Rydberg blockade on a 10-site fragment of the face-centred cubic lattice, at detuning Δ = 0

Among 10 atoms, the blockaded pairs are 1–2, 1–3, 1–4, 2–4, 2–7, 2–9, 3–4, 3–8, 3–10, 4–5, 4–6, 7–9, 8–10. No such pair may be doubly excited. In units of half the Rabi frequency, H = −Σ σˣᵢ − Δk on the allowed configurations, where k counts excited atoms and Δ = 0. Bound the lowest energy E₀.

Bounds, including those on Hψ/ψ, ⟨k⟩ and the cliques' levels, are rounded outwards (lower ones down, upper ones up). Widths come from the printed bounds.

Keeping the blockade only inside the cliques {1,3,4}, {2,7,9}, {5}, {6}, {8,10} enlarges the space, which can only lower the energy. Each clique is then a superatom whose drive grows as √size, with lowest level −√3 > −1.733, −√2 > −1.415 and −√1 = −1, so E₀ ≥ −2×1.733 − 1.415 − 2×1 = −6.881.

Off-diagonal elements are ≤ 0, so E₀ ≥ min Hψ/ψ for any ψ > 0 (Barta). The N(k) configurations with k excitations leave at most F(k) atoms free to be excited. Take ψ = 0.66ᵏ. Then Hψ/ψ (last column) is lowest for an excited set that leaves the most free:
k | N | such a set | its free atoms | F | −k/0.66 − 0.66F ≥
0 | 1 | {} | {1…10} | 10 | −6.6
1 | 10 | {5} | {1,2,3,6…10} | 8 | −6.8
2 | 32 | {5,6} | {1,2,3,7,8,9,10} | 7 | −7.66
3 | 41 | {1,5,6} | {7,8,9,10} | 4 | −7.19
4 | 21 | {1,5,6,7} | {8,10} | 2 | −7.39
5 | 4 | {1,5,6,7,8} | {} | 0 | −7.58
So this ψ gives E₀ ≥ −7.66. From above, ψ = 0.7ᵏ weights the rows by N×0.49ᵏ ≈ 1, 4.90, 7.68, 4.82, 1.21, 0.113. The unrounded weights give ⟨k⟩ ≥ 2.034, so E₀ ≤ −(2/0.7)⟨k⟩ ≤ −5.81.

Now let ψ be any function of k. Barta gives E₀ ≥ −7.29 if every ratio r(k) = ψ(k+1)/ψ(k) has F(k)r(k) ≤ 7.29 − k/r(k−1). Rounding each down:
  r(0) = 7.29/10 → 0.729
  r(1) = (7.29 − 1/0.729)/8 → 0.7397
  r(2) = (7.29 − 2/0.7397)/7 → 0.6551
  r(3) = (7.29 − 3/0.6551)/4 → 0.6776
  r(4) = (7.29 − 4/0.6776)/2 → 0.6934
and finally 7.29 − 5/0.6934 ≈ 0.079 ≥ 0. This is a tridiagonal eigenproblem with squared off-diagonals (k+1)F(k) = 10, 16, 21, 16, 10. Rayleigh's upper bound replaces F(k) by its mean (k+1)N(k+1)/N(k), giving 10, 2²×32/10 ≈ 12.8, 3²×41/32 ≈ 11.5, 4²×21/41 ≈ 8.20, 5²×4/21 ≈ 4.76.

Or each excited atom brings its own factor:
atoms | neighbours | factor | true occupation ≈
5, 6 | 5: {4} | 0.95 | 0.47
7, 8, 9, 10 | 7: {2,9} | 0.63 | 0.21
1 | 1: {2,3,4} | 0.84 | 0.33
2, 3 | 2: {1,4,7,9} | 0.46 | 0.06
4 | 4: {1,2,3,5,6} | 0.3 | 0.01
Of the 109 configurations, none is worse than the first of these three:
  {4,7,8} excited, none free: −1/0.3 − 2/0.63 ≥ −6.508
  none excited, all free: −0.84 − 2×0.46 − 0.3 − 2×0.95 − 4×0.63 ≥ −6.480
  {1,5,6,7,8} excited, none free: −1/0.84 − 2/0.95 − 2/0.63 ≥ −6.471
So E₀ ≥ −6.508, against −7.66 with one factor.

Barta's and Rayleigh's bounds, each optimized separately, with parameters counted after symmetry and widths relative to the 6.119 that driving provably gains:
  ψ(k), from the two tridiagonal eigenvalues (5 parameters): [−7.2875, −5.8402], 24%
  a factor per excited atom (5 parameters): [−6.4751, −6.1132], 5.9%
  × a function of k (9 parameters): [−6.3482, −6.1150], 3.8%
  × a factor per free atom (12 parameters): [−6.1478, −6.1188], 0.47%
  × second-neighbour pair factors (16 parameters): [−6.1312, −6.1189], 0.20%
  eigenvector (all 109 configurations): [−6.1191, −6.1190]

Eigenvectors also give E₀ ≥ −5.5897 at Δ = −0.25 and −6.7182 at 0.25. By concavity in Δ, the ground state's ⟨k⟩ lies between 4(6.119 − 5.5897) = 2.1172 and 4(6.7182 − 6.119) = 2.3968.